Moment hierarchy for the spin-5/2 Heisenberg model on the bond-decorated hyperoctagon lattice

Spins 5/2 sit on the infinite hyperoctagon lattice with an extra site on every bond. Its 3D cell has ten sites (A1 to A4, B1 to B6), and B5(0,1,0) is B5 shifted by (0,1,0) cells. Each cell's twelve bonds are equivalent, with J = 1: A1–B1, A1–B5(0,1,0), A1–B6, A2–B1, A2–B2, A2–B3, A3–B2, A3–B4, A3–B5, A4–B3, A4–B4(−1,0,0), A4–B6(0,0,1).
H = Σ J Sᵢ·Sⱼ counts each bond once, with ħ = 1. Bound the ground-state energy per site, e.

Bounds and proved ranges are rounded outwards (lower ends down, upper ends up), and a tiny safety margin can shift even round values. Gaps and percentages come from the printed numbers.

Let c be the mean of ⟨S·S⟩ over the bonds. Then e = 1.2 c. Squares give a first bound. Their four-spin terms cancel by S×S = iS, and an unbonded pair is given its extreme S·S.
Let S be A1's spin, and L the sum over B1, B5(0,1,0), B6. For U = −8.5 S − 2.5 L + iS×L and V = 21.3 + S·L,
  0 ≤ U†·U + V² = 1085.8775 + 96.1 S·L + 15L².
On average S·L = 3c and L² ≤ 63.75, so 288.3 c ≥ −2042.1275.
Multiplying by 0.004162 gives e ≥ −8.49934 + R, with the remainder R = 0.0001 c (rounded away from zero). Since c ≥ −35/4, R ≥ −0.00088. So e ≥ −8.5003.

Any state bounds e from above. These repeat a unit along the given cell vectors, perhaps with commuting or disjoint gates on top, so that interval arithmetic can evaluate them on the infinite lattice.
optimized unit | repeated by | e ≤
ten unentangled spins | (1,0,0) (0,1,0) (0,0,1) | −7.5 + 10⁻⁶
ten spins with 12 commuting gates exp(−iθSᶻSᶻ), one a bond, in local axes | (1,0,0) (0,1,0) (0,0,1) | −8.1233
two 6-site, one 5-site and one 3-site cluster | (1,1,2) (1,0,0) (0,1,0) | −7.9807
two 6-site, one 5-site and one 3-site cluster joined by six 2-site gates | (1,1,2) (1,0,0) (0,1,0) | −8.1938

The matrix ⟨P†Q⟩ over any list of operators is positive semidefinite in every state. A ground state averaged over symmetries keeps its energy, so entries can be equated under translations and 24 point operations, and many vanish or coincide by spin symmetries and time reversal. Optimizing over the remaining entries, or moments, is a semidefinite program, whose dual certificate is verified in interval arithmetic. Lists are centred on A1 and B1, with 1 included, and reach is the sum of an operator's sites' distances from the centre, in bonds. For example, with A1, B1, B6 as sites 0 to 2, the matrix's real part, summed over components, includes
P \ Q | S₀ | S₁ | S₂ | iS₀×S₁ | iS₀×S₂
S₀ | 35/4 | c | c | −c | −c
S₁ | c | 35/4 | ⟨S₁·S₂⟩ | c | 0
S₂ | c | ⟨S₁·S₂⟩ | 35/4 | 0 | c
iS₀×S₁ | −c | c | 0 | 1225/16 − c − ⟨(S₀·S₁)²⟩ | (35/4)⟨S₁·S₂⟩ − Re⟨(S₀·S₁)(S₀·S₂)⟩
iS₀×S₂ | −c | 0 | c | (35/4)⟨S₁·S₂⟩ − Re⟨(S₀·S₁)(S₀·S₂)⟩ | 1225/16 − c − ⟨(S₀·S₂)²⟩

rung | operators added (how many at each centre) | moments | e ≥ | relative gap to −8.1938 | seconds
1 | Sᵢ to reach 1 (4+3) | 3 | −10.5001 | 28% | <0.1
2 | Sᵢ to reach 8 (91+91) | 171 | −10.5001 | 28% | 0.1
3 | Sᵢ·Sⱼ on bonds to reach 13 (66+58) | 303 | −10.5001 | 28% | 0.2
4 | Sᵢ×Sⱼ on bonds to reach 13 (66+58) | 561 | −8.4146 | 2.7% | 0.8
5 | rank-2 SᵢSⱼ on bonds to reach 13 (66+58) | 561 | −8.4146 | 2.7% | 0.8
6 | products of spins two steps apart to reach 6 (63+57) | 1041 | −8.3361 | 1.7% | 1
7 | three-spin products to reach 5 (24+28) | 1363 | −8.3138 | 1.5% | 3
8 | Sᵢ×Sⱼ on bonds to reach 15 (90+90); products of spins two steps apart to reach 14 (333+309); three-spin products to reach 14 (156+124) | 4474 | −8.3115 | 1.4% | 37
Rank 2 is the symmetric traceless part of the tensor product, and pairs two steps apart get all three products. Three-spin products live on connected triples, as Sᵢ(Sⱼ·Sₖ) and Sᵢ·(Sⱼ×Sₖ). The levels of a three-arm star require 3c ≥ −21.25, but rungs 1, 2 and 3 have −26.250, −26.250 and −26.250. Rung 4 has −21.037. Here and below, a list inherits the bound of any list that it contains, where that is higher than its own solve gave.

Starting from rung 7's −8.3138, each group of operators is either dropped or extended by one shell, and the extensions' gains were used to choose rung 8:
operators | e ≥ if dropped | next reach (how many) | moments | e ≥ if extended
Sᵢ | −8.3609 | not run | – | –
Sᵢ·Sⱼ on bonds | −8.3228 | 15 (90+90) | 1467 | −8.3138
Sᵢ×Sⱼ on bonds | −8.4376 | 15 (90+90) | 1570 | −8.3133
rank-2 SᵢSⱼ on bonds | −8.3138 | 15 (90+90) | 1674 | −8.3138
products of spins two steps apart | −8.3256 | 8 (99+93) | 1584 | −8.3132
three-spin products | −8.3361 | 6 (48+44) | 1549 | −8.3128
Dropping Sᵢ×Sⱼ on bonds costs most, 0.1238 or 103% of that rung's gap. Of the extensions that were run, that of three-spin products gains most, 0.001 or 0.83% of that rung's gap.

Rung 8 raises the −8.5003 worked out above to −8.3115, with a separate certificate that isn't printed. So −8.3115 ≤ e ≤ −8.1938, which is 0.6938 to 0.8115 below the unentangled state's −7.5. Quantum Monte Carlo on 640 sites at temperature 1/20 gives an uncertified −8.2902 ± 0.0013, 18% of the way from the lower bound to the upper. Minimizing and maximizing a mean under rung 7 and e ≤ −8.1938 bounds it too.
symmetry-averaged mean | rung 8, uncertified | proved range
S·S on A1–A2 (2 steps) | 5.549 | 4.714 to 6.045
S·S on A1–B2 (3 steps) | −5.438 | −6.111 to −4.409
S·S on A1–A3 (4 steps) | 5.056 | 3.445 to 5.932